Partition function of an Ising antiferromagnet on a small-world ring

Spins σ = ±1 on sites a to n have H = −ΣJσσ′ over 24 bonds.
J = −1: ab, ad, af, an, bc, bd, bi, bl, cd, cf, de, ef, fg, fh, fk, gh, hi, hj, hn, ij, jk, kl, lm, mn
Bound ln Z at kT = 1.

Bounds are rounded outwards (lower ones down, upper ones up), and the gaps between them come from the printed numbers.

As a trial state, keep only the tree ad, af, bc, bi, cf, ef, fk, gh, hj, hn, jk, lm, mn. Correlations multiply along it, with t = tanh(1) = 0.7616, so the other bonds' J⟨σσ⟩ are: ab via fc, t³; an via fkjh, t⁵; bd via cfa, −t⁴; bl via cfkjhnm, −t⁸; cd via fa, t³; de via af, t³; fg via kjh, −t⁴; fh via kj, t³; hi via jkfcb, −t⁶; ij via bcfk, t⁵; kl via jhnm, t⁵. Gibbs–Bogoliubov adds (4t³ − 2t⁴ + 3t⁵ − t⁶ − t⁸)/T to 14 ln 2 + 13 ln cosh(1), so ln Z ≥ 16.897. Retuning the tree's correlations gives 18.300, with gh moving most, to −0.01.

If a random tree contains each bond with probability ρ, then H is the mean of tree models with couplings J/ρ, and convexity bounds ln Z from above. With the two trees
ab, bi, bl, cd, cf, ef, fg, fh, fk, hn, ij, kl, mn
ad, af, an, bc, bd, bi, de, gh, hi, hj, jk, lm, mn
equally likely, ln Z ≤ 14 ln 2 + 11 ln cosh(2) + 2 ln cosh(1) ≤ 25.147. Over all 163,518 spanning trees, ρ is the effective resistance: it runs from about 0.40 on fh to about 0.70 on lm. The unrounded values give 25.060.

Any n sites can hold Σρ ≤ n − 1, and within that limit the best ρ evens out |J|/ρ. The densest part is the whole graph, with Σ|J| = 24 for 13 tree bonds. So ln Z ≤ 14 ln 2 + 13 ln cosh(24/13) ≤ 25.014, whatever the signs.

Splitting Z by the relative signs of some spins merges them into one, which feels the sum of their fields. Each line bounds one branch's ln Z with its own best ρ, after any constant ΣJσσ′/T among the merged spins.
b = d: field −2a − 2c − e − i − l; −1 + 13 ln 2 + 4 ln cosh(2) + 8 ln cosh(15/8) ≤ 22.952
b = −d: field e − i − l; 1 + 13 ln 2 + 11 ln cosh(18/11) + ln cosh(1) ≤ 21.230
b = d = f: field −3a − 3c − 2e − g − h − i − k − l; −1 + 12 ln 2 + 2 ln cosh(3) + ln cosh(2) + 8 ln cosh(15/8) ≤ 22.9023
b = d = −f: field −a − c + g + h − i + k − l; −1 + 12 ln 2 + 6 ln cosh(11/6) + 3 ln cosh(5/3) + ln cosh(1) ≤ 17.7699
b = −d = f: field −a − c − g − h − i − k − l; 1 + 12 ln 2 + 6 ln cosh(11/6) + 3 ln cosh(5/3) + ln cosh(1) ≤ 19.7699
b = −d = −f: field a + c + 2e + g + h − i + k − l; 1 + 12 ln 2 + ln cosh(2) + 6 ln cosh(11/6) + 3 ln cosh(5/3) + ln cosh(1) ≤ 21.0949
The table sums Z over these branches and those of further splits, giving each its own retuned tree for the lower bound. The spins are picked greedily for the upper bound, in an untimed search. Gaps are relative to ln Z − 14 ln 2, which by enumeration is 8.995.
spins merged | ln Z ≥ | ln Z ≤ | gap | time
bd | 18.468 | 23.117 | 52% | 0.1 s
bdf | 18.532 | 23.096 | 51% | 0.2 s
bdfh | 18.610 | 21.391 | 31% | 0.4 s
bdfhj | 18.669 | 20.219 | 17% | 0.6 s
bdfhjk | 18.687 | 19.094 | 4.5% | 1 s
bdfhjka | 18.694 | 18.779 | 0.94% | 0.7 s
bdfhjkam | 18.698 | 18.699 | 0.011% | 0.3 s

Of four rings of 3 bonds, all are frustrated; of seven rings of 4 bonds, none is frustrated. Enumeration gives the levels −16 (×8), −14 (×30), −12 (×96), −10 (×294), … and ln Z = 18.699. Bethe's choice ρ = 1 gives 20.115, which the bounds already show to be too high. At other temperatures, without branching, ln Z is bounded as follows.
T | tree ≥ | exact | reweighted ≤
4 | 10.12 | 10.40 | 11.05
2 | 11.58 | 12.35 | 14.60
1/2 | 34.09 | 34.15 | 48.71
1/4 | 66.07 | 66.08 | 96.70